Shooting with a truncated series for a quadratic-plus-quartic potential in three dimensions

(a) A particle in three dimensions has H = −∇² + V with V = r⁴/10 + r²/2 (ħ²/2m = 1). E₀ is its lowest energy with angular momentum ℓ = 1. Enclose E₀ with a few terms of a Taylor series.
(b) As in (a), with V = r⁴/5 + r²/2.
(c) As in (a), with V = r⁴/2 + r²/2.

Bounds are rounded outwards (lower ones down, upper ones up). Gaps and percentages come from the rounded numbers as printed.

(a) Writing ψ = rYf(r), with Y a spherical harmonic, makes f a radial function in 5 dimensions, with ∇²f = f″ + 4f′/r and weight r⁴.

Solve (H − E)Pφ = 0 by a series P = Σcₙrⁿ with c₀ = 1, and cut it off, leaving (H − E)Pφ = Rφ. If P > 0 and R ≥ 0, Barta's inequality gives E₀ ≥ E. If R ≤ 0 up to a first zero of P, then Pφ cut off there is a trial state, and E₀ ≤ E.

With E = 9/2 and φ = e^(−3r²/4), n(n + 3)cₙ = (3n − 3)cₙ₋₂ − (7/4)cₙ₋₄ + (1/10)cₙ₋₆. So c₂ = 3/10, c₄ = (27/10 − 7/4)/28 = 19/560 and c₆ = (57/112 − 21/40 + 1/10)/54 = 47/30240. Stopping there,
  P = 47r⁶/30240 + 19r⁴/560 + 3r²/10 + 1 > 0
  R = 47r¹⁰/302400 + 407r⁸/604800 + 47r⁶/14400 ≥ 0
so E₀ ≥ 9/2 = 4.5.

With E = 14/3 and φ = e^(−r²/2), n(n + 3)cₙ = (2n − 11/3)cₙ₋₂ − (1/2)cₙ₋₄ + (1/10)cₙ₋₆. So c₂ = (1/3)/10 = 1/30 and c₄ = (13/90 − 1/2)/28 = −4/315. Stopping there,
  P(4) = 1 + 8/15 − 1024/315 < 0
  −R = 2r⁸/1575 − 61r⁶/6300 + 17r⁴/756 = (2/1575)r⁴(r² − 61/16)² + 2437r⁴/604800 ≥ 0 up to r = 4
so E₀ ≤ 14/3 < 4.667.

So 4.500 ≤ E₀ ≤ 4.667, a gap of 3.6% of the height above the bottom of the well. Numerically (uncertified) E₀ ≈ 4.5947. On the same scale the lower bound misses it by 2.1%, and the upper by 1.6%.

(b) With E = 5 and φ = e^(−r²/2), n(n + 3)cₙ = (2n − 4)cₙ₋₂ − (1/2)cₙ₋₄ + (1/5)cₙ₋₆. So c₂ = 0/10 = 0, c₄ = (−1/2)/28 = −1/56 and c₆ = (−1/7 + 1/5)/54 = 1/945. Stopping there,
  P = r⁶/945 − r⁴/56 + 1 = (r² − 12)²(r²/945 + 1/144) + r⁴/1680 + r²/70 > 0
  R = r¹⁰/4725 − 31r⁸/7560 + 109r⁶/5040 = (1/4725)r⁶(r² − 155/16)² + 61r⁶/34560 ≥ 0
so E₀ ≥ 5.

With E = 11/2 and φ = e^(−3r²/4), n(n + 3)cₙ = (3n − 4)cₙ₋₂ − (7/4)cₙ₋₄ + (1/5)cₙ₋₆. So c₂ = 2/10 = 1/5, c₄ = (8/5 − 7/4)/28 = −3/560 and c₆ = (−3/40 − 7/20 + 1/5)/54 = −1/240. Stopping there,
  P(4) = 1 + 16/5 − 48/35 − 256/15 < 0
  −R = r¹⁰/1200 − 209r⁸/33600 + 163r⁶/4800 = (1/1200)r⁶(r² − 4)² + r⁸/2240 + 33r⁶/1600 ≥ 0 up to r = 4
so E₀ ≤ 11/2 = 5.5.

So 5.00 ≤ E₀ ≤ 5.50, a gap of 9.6% of the height above the bottom of the well. Numerically (uncertified) E₀ ≈ 5.223. On the same scale the lower bound misses it by 4.3%, and the upper by 5.3%.

(c) With E = 6 and φ = e^(−r²), n(n + 3)cₙ = (4n − 4)cₙ₋₂ − (7/2)cₙ₋₄ + (1/2)cₙ₋₆. So c₂ = 4/10 = 2/5 and c₄ = (24/5 − 7/2)/28 = 13/280. Stopping there,
  P = 13r⁴/280 + 2r²/5 + 1 > 0
  R = 13r⁸/560 + 3r⁶/80 + r⁴/35 ≥ 0
so E₀ ≥ 6.

With E = 7 and φ = e^(−3r²/4), n(n + 3)cₙ = (3n − 11/2)cₙ₋₂ − (7/4)cₙ₋₄ + (1/2)cₙ₋₆. So c₂ = (1/2)/10 = 1/20 and c₄ = (13/40 − 7/4)/28 = −57/1120. Stopping there,
  P(3) = 1 + 9/20 − 4617/1120 < 0
  −R = 57r⁸/2240 − 73r⁶/640 + 501r⁴/2240 = (57/2240)r⁴(r² − 2)² + r⁴(39/320 − 11r²/896) ≥ 0 up to r = 3
so E₀ ≤ 7.

So 6.00 ≤ E₀ ≤ 7.00, a gap of 16% of the height above the bottom of the well. Numerically (uncertified) E₀ ≈ 6.451. On the same scale the lower bound misses it by 7.0%, and the upper by 8.5%.